Weighted clusters for the spin-1/2 Heisenberg model on the star lattice, J = (1, 0.6)

Spins 1/2 sit on the infinite star lattice (3.12²). Its 2D cell has six sites (A1 to A6), and A6(0,−1) is A6 shifted by (0,−1) cells. Each cell's nine bonds form two symmetry classes:
class 1, J₁ = 1: A1–A2, A1–A3, A2–A3, A4–A5, A4–A6, A5–A6 (making triangles)
class 2, J₂ = 0.6: A1–A6(0,−1), A2–A4, A3–A5(−1,0) (making dimers)
H = Σ J Sᵢ·Sⱼ counts each bond once, with ħ = 1. Bound the ground-state energy per site, e.

Bounds are rounded outwards (lower ones down, upper ones up), and a tiny safety margin can shift even round values. Unless stated otherwise, gaps and percentages come from the printed numbers.

Let c₁, c₂ be the means of ⟨S·S⟩ over each class. Then e = c₁ + 0.3 c₂. Adding angular momenta shows 2c₁ + c₂ ≥ −5/4 on a three-arm star (A1, A2, A3, A6(0,−1)) and 3c₁ ≥ −3/4 on a triangle (A1, A2, A3). Multiplying by 0.3 and 2/15 and summing gives e ≥ −0.4750.

Any state bounds e from above. These repeat a unit along the given cell vectors, perhaps with commuting or disjoint gates on top, so that interval arithmetic can evaluate them on the infinite lattice.
optimized unit | repeated by | e ≤
six unentangled spins | (1,0) (0,1) | −0.2 + 10⁻⁶
six spins with 9 commuting gates exp(−iθSᶻSᶻ), one a bond, in local axes | (1,0) (0,1) | −0.3249
one 12-site cluster | (1,0) (1,−2) | −0.3309
two 12-site clusters joined by six 4-site gates | (2,−4) (1,0) | −0.3440

For Anderson's cluster bound, spread one cell's total couplings, 6 for c₁ and 1.8 for c₂, over the matching terms in a cluster, to make an operator W. Averaged over its symmetry copies, ⟨W⟩ = 6e in the ground state, so e ≥ λ/6 for its lowest eigenvalue λ. The weights can be tuned, and other terms added with weights that cancel over equivalent places, since neither changes that average. These are six of 44 clusters tried with tuned weights, each the best trade-off of bound and simplicity in its size range, except V, picked as a weaker contrast:
I, A1 with its three neighbours: A1, A6(0,−1), A2, A3
II, A1 with its three neighbours and four further sites: A1, A6(0,−1), A2, A3, A4(0,−1), A5(0,−1), A4, A5(−1,0)
III, A1 with its three neighbours and six further sites: A1, A6(0,−1), A2, A3, A4, A5(−1,0), A5, A4(−1,0), A6, A6(−1,0)
IV, a class-1 triangle with its three neighbours and six further sites: A1, A2, A3, A4, A5(−1,0), A6(0,−1), A5, A6, A4(−1,0), A4(0,−1), A5(0,−1), A6(−1,0)
V, a dodecagon: A1, A2, A4, A5, A3(1,0), A1(1,0), A6(1,−1), A4(1,−1), A2(1,−1), A3(1,−1), A5(0,−1), A6(0,−1)
VI, A1 with its three neighbours and ten further sites: A1, A6(0,−1), A2, A3, A4(0,−1), A5(0,−1), A4, A5(−1,0), A5, A4(−1,0), A6, A6(−1,0), A2(0,−1), A3(1,−1)

The table has certified lower bounds on e, with the number of free weights in brackets. The gap is from a row's best bound to the best trial state's energy, relative to that energy's magnitude, 0.3440.
cluster | sites | bonds by class | equal weights | tuned weights | added pair terms | added four-site terms | gap | seconds
I | 4 | 3+1 | −0.4751 | −0.3943 (1) | none free | none free | 15% | <0.1
II | 8 | 6+3 | −0.4101 | −0.3750 (4) | −0.3705 (8) | −0.3692 (31) | 7.3% | 0.2
III | 10 | 9+3 | −0.4219 | −0.3691 (5) | −0.3688 (14) | −0.3682 (116) | 7.0% | 0.7
IV | 12 | 12+3 | −0.4305 | −0.3685 (2) | −0.3685 (3) | −0.3681 (11) | 7.0% | 0.5
V | 12 | 6+6 | −0.7592 | none free | none free | none free | 121% | <0.1
VI | 14 | 12+5 | −0.4047 | −0.3656 (8) | −0.3640 (32) | not run | 5.8% | 3
On VI, tuned weights close 64% of the gap from −0.4047 and added pair terms 2.6%. The 10 sites of III beat the 12 of V by 0.391.

Number the sites of VI from 1 to 14. Each row's terms share its weight evenly.
for | terms | equal weight | mean in a ground state of that W | tuned weight
c₁ | 1–3, 1–4 | 1 | −0.201 | 2.185
c₁ | 2–5, 2–6 | 1 | −0.201 | 0.954
c₁ | 3–4 | 0.5 | −0.158 | 1.018
c₁ | 5–6 | 0.5 | −0.158 | 0.316
c₁ | 7–9, 8–10 | 1 | 0.000 | 0.604
c₁ | 7–11, 8–12 | 1 | 0.000 | 0.603
c₁ | 9–11, 10–12 | 1 | −0.750 | 0.32
c₂ | 1–2 | 0.36 | −0.537 | 0.647
c₂ | 3–7, 4–8 | 0.72 | −0.642 | 1.044
c₂ | 5–13, 6–14 | 0.72 | −0.642 | 0.109
Equal weights let c₁ be −0.750 on 9–11 but 0.000 on the equivalent 7–11. Tuning gives these two terms the weights 0.16 and 0.30, and both means become −0.223 in a mixture of the tuned W's lowest states. For total Sᶻ = 0, 1, 2, 3, 4, W's lowest levels are −2.1933, −2.1930, −2.1554, −2.0598, −1.7474, and no other sector goes below the least of them. With these rounded weights, interval Cholesky factorization proves W ≥ −2.1934, so e ≥ −0.3656.

That optimum still tells apart operators that the lattice makes equivalent. Added terms equalize the sets (a), (b) and (c) in turn, each the best of up to four tried, using nine of the 24 further free weights.
set | added terms | mean just before its turn | weight
(a) | S·S on 1–13, 1–14 | −0.099 | 0.02
(a) | S·S on 2–7, 2–8 | −0.101 | 0
(a) | S·S on 7–8 | −0.100 | 0.03
(a) | S·S on 13–14 | −0.223 | −0.05
(b) | S·S on 2–9, 2–10 | 0.021 | −0.07
(b) | S·S on 3–14, 4–13 | 0.044 | 0.05
(b) | S·S on 5–8, 6–7 | 0.040 | −0.02
(b) | S·S on 7–12, 8–11 | 0.066 | 0.04
(c) | S·S on 2–11, 2–12 | 0.017 | −0.07
(c) | S·S on 3–13, 4–14 | 0.048 | 0.05
(c) | S·S on 5–7, 6–8 | 0.041 | −0.02
(c) | S·S on 7–10, 8–9 | 0.070 | 0.04
The ten earlier weights are now 2.04, 1.13, 0.95, 0.45, 0.56, 0.57, 0.3, 0.68, 0.92, 0.2. With this rounding, W ≥ −2.1878, so e ≥ −0.3647, a gain of 0.0009. With unrounded weights, the three steps bring 53%, 19% and 28% of the gain. The table's −0.3640 comes from a separate certificate, with all 32 free weights tuned to seven decimals.

The best lower bound is the table's entry for VI with added pair terms, whose certificate isn't printed. So −0.3640 ≤ e ≤ −0.3440, which is 0.1440 to 0.1640 below the unentangled state's −0.2. Diagonalizing 18 sites with periods (1,1) (1,−2) gives an uncertified −0.3618.
uncertified mean | optimum of cluster VI | best trial state | difference × coefficient in e
c₁ | −0.2225 | −0.2222 | 0.0003
c₂ | −0.4715 | −0.4059 | 0.0197
The last column adds up to 0.0200, which is cluster VI's gap.

Retuning cluster IV, without added terms, at other values of J₂ gives these bounds, beside its uncertified means:
J₂ | e ≥ | c₁ | c₂
0 | −0.2501 | −0.25 | −0.01
0.2 | −0.2833 | −0.25 | −0.36
0.4 | −0.3229 | −0.24 | −0.43
0.8 | −0.4196 | −0.20 | −0.54
1 | −0.4757 | −0.18 | −0.58
1.4 | −0.5992 | −0.15 | −0.65
Used as a trial state at another J₂, the original ground state has energy e + (0.5 c₂)(J₂ − 0.6), which can't be below that row's bound. Since e ≤ −0.3440, J₂ = 1.4 gives c₂ ≥ (−0.5992 + 0.3440)/0.4 ≥ −0.638 and J₂ = 0 gives c₂ ≤ (−0.2501 + 0.3440)/(−0.3) ≤ −0.313.